Three electrons on a sphere

Three electrons move on a continuous sphere of radius R = 2 bohr. In units of R and ħ²/mR², and with angular momenta l, H = Σ½lᵢ² + ΣV over three pairs, with V = 2/r along the chord r. E is the lowest level of symmetry ⁴Pᵉ.

Bounds are rounded outwards (lower ones down, upper ones up). Gaps come from the printed numbers.

Shells l = 0, 1, 2, 3, … have energies 0, 1, 3, 6, … This symmetry first occurs in the configuration sp², and has 1, 1, 1, 1, 2, 1, 2, … multiplets at kinetic energies 2, 5, 6, 9, 10, 12, 15, … So r ≤ 2 gives E ≥ 2 + 3 × 1 = 5.

In Legendre polynomials 1/r = ΣPₖ and r = 4/3 − (4/5)P₁ − (4/21)P₂ − … By exchange symmetry and angular momentum J, that state and the first of some other symmetries have these numbers of pairs.
pair | J | ⟨1/r⟩ = ⟨P₀⟩ + ⟨P₁⟩ + … | ⟨r⟩ | ⁴Pᵉ | ²Pᵉ | ²Sᵉ | ²Dᵉ
sp, antisymmetric | 1 | 1 − 1/3 = 2/3 | 8/5 | 2 | 1/2 | 3/2 | 3/2
sp, symmetric | 1 | 1 + 1/3 = 4/3 | 16/15 | 0 | 3/2 | 1/2 | 1/2
p², antisymmetric | 1 | 1 + 0 − 1/5 = 4/5 | 48/35 | 1 | 1 | 0 | 0
p², symmetric | 0 | 1 + 0 + 2/5 = 7/5 | 44/35 | 0 | 0 | 1 | 0
p², symmetric | 2 | 1 + 0 + 1/25 = 26/25 | 232/175 | 0 | 0 | 0 | 1
For ⁴Pᵉ, first order is 2 + 2 × (1.3333 + 0.8000), so E ≤ 6.267. Bazley's V ≥ Π(ΠV⁻¹Π)⁻¹Π, with Π projecting on this configuration, puts 1/⟨r⟩ for ⟨1/r⟩, giving 2 + 2 × (1.2500 + 0.7292) ≈ 5.958, but the untouched levels start at 5, so only that much is proved.

Projecting V + c on all products under a kinetic cut leaves the others above cut − 3c. For example 1/(V + 12.9) ≈ 0.0680 − 0.00711P₁ − 0.00567P₂ − 0.00468P₃ − … Against Rayleigh–Ritz there, relative to the Coulomb shift 4.16:
cut | multiplets | c | lower | upper | gap | time
10 | 4 | 1.2 | 6.137 | 6.178 | 0.99% | 20 ms
17 | 10 | 3.6 | 6.1544 | 6.1632 | 0.21% | 80 ms
30 | 21 | 7.9 | 6.1585 | 6.1609 | 0.058% | 0.25 s
45 | 43 | 12.9 | 6.15956 | 6.16042 | 0.021% | 0.65 s
At the last cut c = 0 would give 6.15795. Altogether 6.15956 ≤ E ≤ 6.16042. In the trial state's main configurations, the projected (and trial) state has weight 0.979 (0.979) in sp², 0.011 (0.011) in sd², 0.008 (0.008) in p²d and 0.001 (0.001) in pdf, and its pairs average P₁ ≈ −0.277 (−0.277), P₂ ≈ −0.064 (−0.064) and P₃ ≈ 0.017 (0.017).

The same method encloses those other symmetries' lowest levels.
symmetry | first in | first order | lowest level | against E
²Pᵉ | sp² | 2 + 2 × (0.3333 + 2.0000 + 0.8000) ≈ 8.267 | [7.299, 7.335] | 1.13858 to 1.17544 above
²Sᵉ | sp² | 2 + 2 × (1.0000 + 0.6667 + 1.4000) ≈ 8.133 | [7.274, 7.336] | 1.11358 to 1.17644 above
²Dᵉ | sp² | 2 + 2 × (1.0000 + 0.6667 + 1.0400) ≈ 7.413 | [6.618, 6.636] | 0.45758 to 0.47644 above